A ground-state bootstrap for the XXZ chain with second-neighbour Ising bonds

Each site n ∈ ℤ has a spin ½, with Pauli matrices Xₙ, Yₙ, Zₙ, and

H = Σₙ [XₙXₙ₊₁ + YₙYₙ₊₁ + 0.5 (ZₙZₙ₊₁ + ZₙZₙ₊₂)].

Without a trial state, bound ⟨XₙXₙ₊₁⟩ and the energy per site, e, in every translation-invariant ground state.

Bounds are rounded outwards (lower ones down, upper ones up). Widths and percentages come from the printed bounds.

A ground state is stationary and no local operator A can lower its energy, so ⟨[H, A]⟩ = 0 and ⟨A†[H, A]⟩ ≥ 0. Here

[H, Xₙ] = 2i(−Yₙ₋₁Zₙ + 0.5Zₙ₋₁Yₙ + 0.5YₙZₙ₊₁ − ZₙYₙ₊₁ + 0.5Zₙ₋₂Yₙ + 0.5YₙZₙ₊₂),
[H, Yₙ] = 2i(Xₙ₋₁Zₙ − 0.5Zₙ₋₁Xₙ − 0.5XₙZₙ₊₁ + ZₙXₙ₊₁ − 0.5Zₙ₋₂Xₙ − 0.5XₙZₙ₊₂),
[H, Zₙ] = 2i(−Xₙ₋₁Yₙ + Yₙ₋₁Xₙ + XₙYₙ₊₁ − YₙXₙ₊₁).

A semidefinite program over locally translation-invariant density matrices on four spins gives only ⟨XₙXₙ₊₁⟩ ≥ −1. Each line adds one equation, or the real part of one inequality, rescaled and with its strings translated to the origin. It was picked for its gain and brevity, from up to 12 violated ones tried at that step. Its value at the previous optimum and the program's new bound follow. Any last steps that gained almost nothing are left out.
- A = 2X₁ + iZ₁Y₂: ⟨10Y₁Y₂ + 5Z₁Z₂ + 4Y₁Y₃ + 5Z₁Z₃⟩ ≤ −4 (was 0.00), and now ⟨XₙXₙ₊₁⟩ ≥ −0.956.
- A = X₁ − X₂ + iZ₁Y₂: ⟨X₁X₂ − 7Y₁Y₂ − 6Z₁Z₂ − 2Y₁Y₃ − 4Z₁Z₃ − Z₁Z₄⟩ ≥ 3 (was 2.90), and now ⟨XₙXₙ₊₁⟩ ≥ −0.954.

Starting afresh from ⟨XₙXₙ₊₁⟩ ≤ 1:
- A = 2Y₁ + iX₁Z₂ − 2iZ₁X₂: ⟨20X₁X₂ + 2Y₁Y₂ + 15Z₁Z₂ + 8X₁X₃ − 8Y₁Y₃ + 11Z₁Z₃ + 2Z₁Z₄⟩ ≤ −10 (was 28.00), and now ⟨XₙXₙ₊₁⟩ ≤ 0.095.
- A = 2Z₁ − iX₁Y₂ + iY₁X₂: ⟨7X₁X₂ + 7Y₁Y₂ − 4Z₁Z₂ + 2X₁X₃ + 2Y₁Y₃ + Z₁Z₃ − Z₁Z₄⟩ ≤ −4 (was 6.85), and now ⟨XₙXₙ₊₁⟩ ≤ 0.041.

Starting afresh from e ≤ 1.187:
- A = Z₁ − Z₂ + iY₁X₂: ⟨8X₁X₂ + 8Y₁Y₂ − 3Z₁Z₂ + 2X₁X₃ + 2Y₁Y₃ + 2Z₁Z₃⟩ ≤ −4 (was 14.90), and now e ≤ 0.101.
- A = Y₁ + iX₁Z₂ − iZ₁X₂: ⟨7X₁X₂ + Y₁Y₂ + 6Z₁Z₂ + 2X₁X₃ − 4Y₁Y₃ + 4Z₁Z₃ + Z₁Z₄⟩ ≤ −3 (was 3.20), and now e ≤ −0.298.
- A = X₁ − iY₁Z₂ + iZ₁Y₂: ⟨X₁X₂ + 7Y₁Y₂ + 6Z₁Z₂ − 4X₁X₃ + 2Y₁Y₃ + 4Z₁Z₃ + Z₁Z₄⟩ ≤ −3 (was 0.60), and now e ≤ −0.489.

The state may be averaged over complex conjugation and over the Pauli strings that commute with H, which settles many equations. With the remaining ones that fit the window (for single strings A within it), and the inequalities of all A on k adjacent spins, the bounds are as follows. Widths are those of e, relative to the estimate |e| ≈ 1.49041 from the trial state below.

spins | k | equations | ⟨XₙXₙ₊₁⟩ | e | width / |e| | time
3 | 1 | 0 | −1 to 0.382 | −1.687 to 0.001 | 113% | 0.06 s
4 | 2 | 0 | −0.945 to −0.060 | −1.687 to −0.729 | 64% | 0.1 s
5 | 3 | 6 | −0.751 to −0.360 | −1.568 to −1.087 | 32% | 0.3 s
6 | 4 | 24 | −0.718 to −0.490 | −1.568 to −1.295 | 18% | 5 s

A matrix-product state of bond dimension 32 has ⟨XₙXₙ₊₁⟩ = −0.6303 and proves e ≤ −1.49041. On six spins:

conditions | ⟨XₙXₙ₊₁⟩
equations only | −0.864 to 0.956
equations, k = 1 | −0.864 to 0.245
equations, k = 2 | −0.811 to −0.179
equations, k = 3 | −0.738 to −0.436
equations, k = 4 | −0.718 to −0.490
e ≤ −1.49041 only | −0.844 to −0.436
equations, k = 4, e ≤ −1.49041 | −0.711 to −0.552

The interval from commutators, of width 0.228, is 1.8 times narrower than the one from the trial energy, of width 0.408. On six spins positivity alone gives e ≥ −1.568, and commutators add nothing to these digits. Without a trial state, the best bounds are −0.718 ≤ ⟨XₙXₙ₊₁⟩ ≤ −0.490 and −1.568 ≤ e ≤ −1.295. They come from the first table's row for six spins. The programs' certificates are not printed.